Critical couplings of the Tietz potential, from Birman–Schwinger traces

In the continuum in three dimensions, H = −∇² − g v(r) (ħ = 1, mass ½), with v(r) = 1/(r(1 + r)²). Bound states with ℓ = 0 appear at couplings g₁ < g₂ < …. Bound the first two from the sums Tₙ = Σⱼ gⱼ⁻ⁿ, then repeat for ℓ = 1 and for ℓ = 2.

Bounds are rounded outwards (lower ones down, upper ones up). Percentages come from the printed numbers.

At zero energy the radial function is f, with f″ + 2f′/r = −g v f and f(0) = 1. It decays when the Jost function D(g) = f(∞) vanishes. Expanding f = Σ(−g)ⁿfₙ gives f₀ = 1 and fₙ₊₁(r) = ∫₀^r s v(s) [1 − s/r] fₙ(s) ds, and these nested integrals were enclosed with piecewise Taylor polynomials in 1.4 s. With D = Σ(−g)ⁿdₙ:

d₁ = ∫ r v dr = 1
d₂ ≈ 0.3550659, d₃ ≈ 0.06519780, d₄ ≈ 0.007335824, d₅ ≈ 0.0005582547, d₆ ≈ 0.00003066520

Decimals are shown rounded, and later steps use unrounded values. D is the determinant Π(1 − g/gⱼ) of a positive kernel, so T₁ = d₁, T₂ = d₁T₁ − 2d₂, and so on by Newton's identities:

T₂ ≈ 1.000000 − 0.7101319 ≈ 0.2898681
T₃ ≈ 0.2898681 − 0.3550659 + 0.1955934 ≈ 0.1303956
T₄ ≈ 0.130395599 − 0.102922299 + 0.065197799 − 0.029343295 ≈ 0.06332780
T₅ ≈ 0.03138298, T₆ ≈ 0.01564679

Positivity means Tₙ^(−1/n) < g₁ < Tₙ₋₁/Tₙ. By Bonferroni's inequalities, the first zero of D cut off at order n is a lower bound for odd n and an upper one for even n. A validated node count gives 1.999999 < g₁ < 2.000001, and brackets give each printed bound's relative error, from the middle of that interval.

n | Tₙ^(−1/n) | Tₙ₋₁/Tₙ | zero at order n
1 | 1.00 (50%) | none | 1.00 (50%)
2 | 1.85 (7.5%) | 3.45 (73%) | none
3 | 1.972 (1.4%) | 2.23 (12%) | 1.71 (15%)
4 | 1.9934 (0.33%) | 2.060 (3.0%) | 2.16 (8.0%)
5 | 1.9983 (0.085%) | 2.018 (0.90%) | 1.989 (0.55%)
6 | 1.99953 (0.024%) | 2.0058 (0.29%) | 2.00093 (0.047%)

Four traces also define a 2×2 Ritz problem, (T₁ − gT₂)(T₃ − gT₄) = (T₂ − gT₃)², or g² − 18.85962g + 34.25578 = 0. Its roots G₁ ≈ 2.0362 and G₂ ≈ 16.823 give g₁ ≤ 2.037, 1.6 times closer than T₃/T₄, and g₂ ≤ 16.9. Taking G₂⁻⁴ ≈ 0.0000125 out of T₄ raises that trace's bound from 1.993431 to g₁ ≥ 1.993530, which removes 1.5% of its error. Taking G₁⁻² ≈ 0.24119 out of T₂ gives g₂ ≥ 4.53, which is 25% below the node count's g₂ ≈ 6.0000.

For ℓ = 1, the kernel is [1 − (s/r)³]/3:
d₁ = ∫ r v dr/3 = 1/3 ≈ 0.3333333
d₂ ≈ 0.04951038, d₃ ≈ 0.004413103, d₄ ≈ 0.0002678900
T₂ ≈ 0.111111111 − 0.099020755 ≈ 0.01209036
T₃ ≈ 0.00403011864 − 0.01650345920 + 0.01323930984 ≈ 0.0007659693
T₄ ≈ 0.000255323094 − 0.000598598087 + 0.001471034427 − 0.001071559985 ≈ 0.00005619945
Then g² − 102.1137g + 1176.623 = 0, so 11.55 ≤ g₁ ≤ 13.3 and, from T₃, 14.3 ≤ g₂ ≤ 88.9.

For ℓ = 2, the kernel is [1 − (s/r)⁵]/5:
d₁ = ∫ r v dr/5 = 1/5 = 0.2
d₂ ≈ 0.01867704, d₃ ≈ 0.001089497, d₄ ≈ 0.00004480266
T₂ ≈ 0.040000000 − 0.037354089 ≈ 0.002645911
T₃ ≈ 0.00052918229 − 0.00373540885 + 0.00326849214 ≈ 0.00006226558
T₄ ≈ 0.0000124531155 − 0.0000494178057 + 0.0002178994757 − 0.0001792106455 ≈ 1.724140×10⁻⁶
Then g² − 262.9197g + 7960.452 = 0, so 27.5 ≤ g₁ ≤ 35.0 and, from T₄, 31.2 ≤ g₂ ≤ 229.

In these two cases node counts give g₁ ≈ 12.000 and 30.000, and g₂ ≈ 20.000 and 42.000, so g₂/g₁ goes from 3.00 to 1.67 and 1.40. Bargmann's 1/T₁ now falls short of g₁ by 75% and 83%, and T₂^(−1/2) by 24% and 35%. Since 16.9 < 27.5, the second ℓ = 0 level binds before the first ℓ = 2 level.